The transverse-field Ising model on a 16-site fragment of the simple cubic lattice, at Γ = 0.5

With Pauli matrices on 16 sites, H = C − Γ Σ Xᵢ and C = Σ J ZᵢZⱼ over 21 bonds:
J = 2 on 1–2, 1–7, 7–8, 9–10, 13–14, 13–15, 15–16
J = 1 on 2–8, 4–14, 6–8, 10–11, 14–16
J = −1 on 3–4, 3–13, 5–6, 5–7, 7–10, 8–11, 10–13, 11–12, 11–14
Bound the lowest energy E₀.

Bounds are rounded outwards (lower ones down, upper ones up), and the values g(b) are rounded down before they are summed. Errors come from the printed bounds.

C is least, −28, in 2 configurations, such as {1,8,9,11,12,14,15} down. So −28 − 16×0.5 = −36 ≤ E₀ ≤ −28. Give each site half of its bonds' energy, of size at most ½Σ|J|. Xᵢ anticommutes with that, so E₀ ≥ −√(0.5² + 0.5²) − 5×√(0.5² + 1²) − 2×√(0.5² + 1.5²) − 3×√(0.5² + 2²) − 3×√(0.5² + 2.5²) − 2×√(0.5² + 3²) ≥ −29.376.

No off-diagonal element is positive, so E₀ ≥ min Hψ/ψ over configurations, for any ψ > 0 (Barta). Take ψ = r^(C/2) with r = 0.615. If flipping site i raises C by 2bᵢ, then Hψ/ψ = Σ g(bᵢ) with g(b) = −b/2 − 0.5×0.615ᵇ, which is at least −3.028 at b = 6, −2.544 at 5, −2.072 at 4, −1.617 at 3, −1.19 at 2, −0.808 at 1, −0.5 at 0, −0.314 at −1, −0.322 at −2, −0.65 at −3, −1.496 at −4, −3.184 at −5, −6.242 at −6. The worst configuration at 8 of the 29 values of C:
C | configurations | down spins of the worst | Hψ/ψ
−28 | 2 | {1,8,9,11,12,14,15} | 2g(6) + 3g(5) + 3g(4) + 2g(3) + 5g(2) + g(1) ≥ −29.896
−26 | 2 | {1,8,9,11,14,15} | 2g(6) + 3g(5) + 2g(4) + 2g(3) + 6g(2) + g(−1) ≥ −28.52
−24 | 18 | {1,4,8,9,11,12,14,15} | 2g(6) + 2g(5) + 3g(4) + 3g(3) + 3g(2) + g(1) + g(0) + g(−2) ≥ −27.411
−10 | 2246 | {2…7,10} | g(6) + g(5) + 2g(4) + 2g(3) + 4g(2) + g(1) + g(0) + g(−1) + g(−3) + g(−4) + g(−6) ≥ −27.72
0 | 8528 | {1,3,4,8…12} | g(5) + 2g(4) + g(3) + 3g(2) + g(1) + 2g(0) + g(−2) + 2g(−3) + g(−4) + g(−5) + g(−6) ≥ −26.227
10 | 2246 | {1,4,7,8,13,14,15} | 2g(3) + g(2) + g(1) + 3g(0) + g(−1) + 4g(−2) + g(−3) + g(−5) + 2g(−6) ≥ −24.652
26 | 2 | {3,5,9,10,11,12} | g(1) + 6g(−2) + 2g(−3) + 2g(−4) + 3g(−5) + 2g(−6) ≥ −29.068
28 | 2 | {3,5,9,10,11} | g(−1) + 5g(−2) + 2g(−3) + 3g(−4) + 3g(−5) + 2g(−6) ≥ −29.748
The other 21 values of C give at least −28.26, so Barta's bound is E₀ ≥ −29.896.

The eigenvector certifies −28.72641 ≤ E₀ ≤ −28.72640. It has mean X ≈ 0.18, and weight ≈ 0.84 on the 2 minima of C. Optimized Barta and Rayleigh bounds, with sizes counted after symmetry, and errors from that upper end relative to the 0.7264 that it gains below −28:
  log ψ ∝ C (1 parameter): −29.884 (159%) and −28.363 (50%)
  a weight per bond (12 parameters, 0.3 s): −29.187 (63%) and −28.584 (20%)
  + ZᵢZⱼ at distance 2 (30 parameters, 0.7 s): −28.792 (9.0%) and −28.686 (5.6%)
  + all ZᵢZⱼ (66 parameters, 0.6 s): −28.749 (3.1%) and −28.7188 (1.0%)
  + any function of each bᵢ (77 parameters, 5 s): −28.737 (1.5%) and −28.7244 (0.28%)
Minimizing ⟨H⟩ subject only to ⟨O†O⟩ ≥ 0 needs no enumeration. It gives −28.827 (14%; 208 moments) with O spanned by 1 and single Paulis, −28.827 (14%; 442 moments) with bond ZZ too and −28.72694 (0.074%; 2822 moments, 4 s) with all bond strings.

The two simple lower bounds at other fields, each retuned:
Γ | anticommutation ≥ | r | Barta ≥ | E₀ ≤
0.25 | −28.36 | 0.534 | −28.68 | −28.18
1 | −32.91 | 0.709 | −33.49 | −30.85
3 | −56.58 | 0.857 | −56.76 | −51.95
10 | −162.89 | 0.9516 | −162.90 | −161.06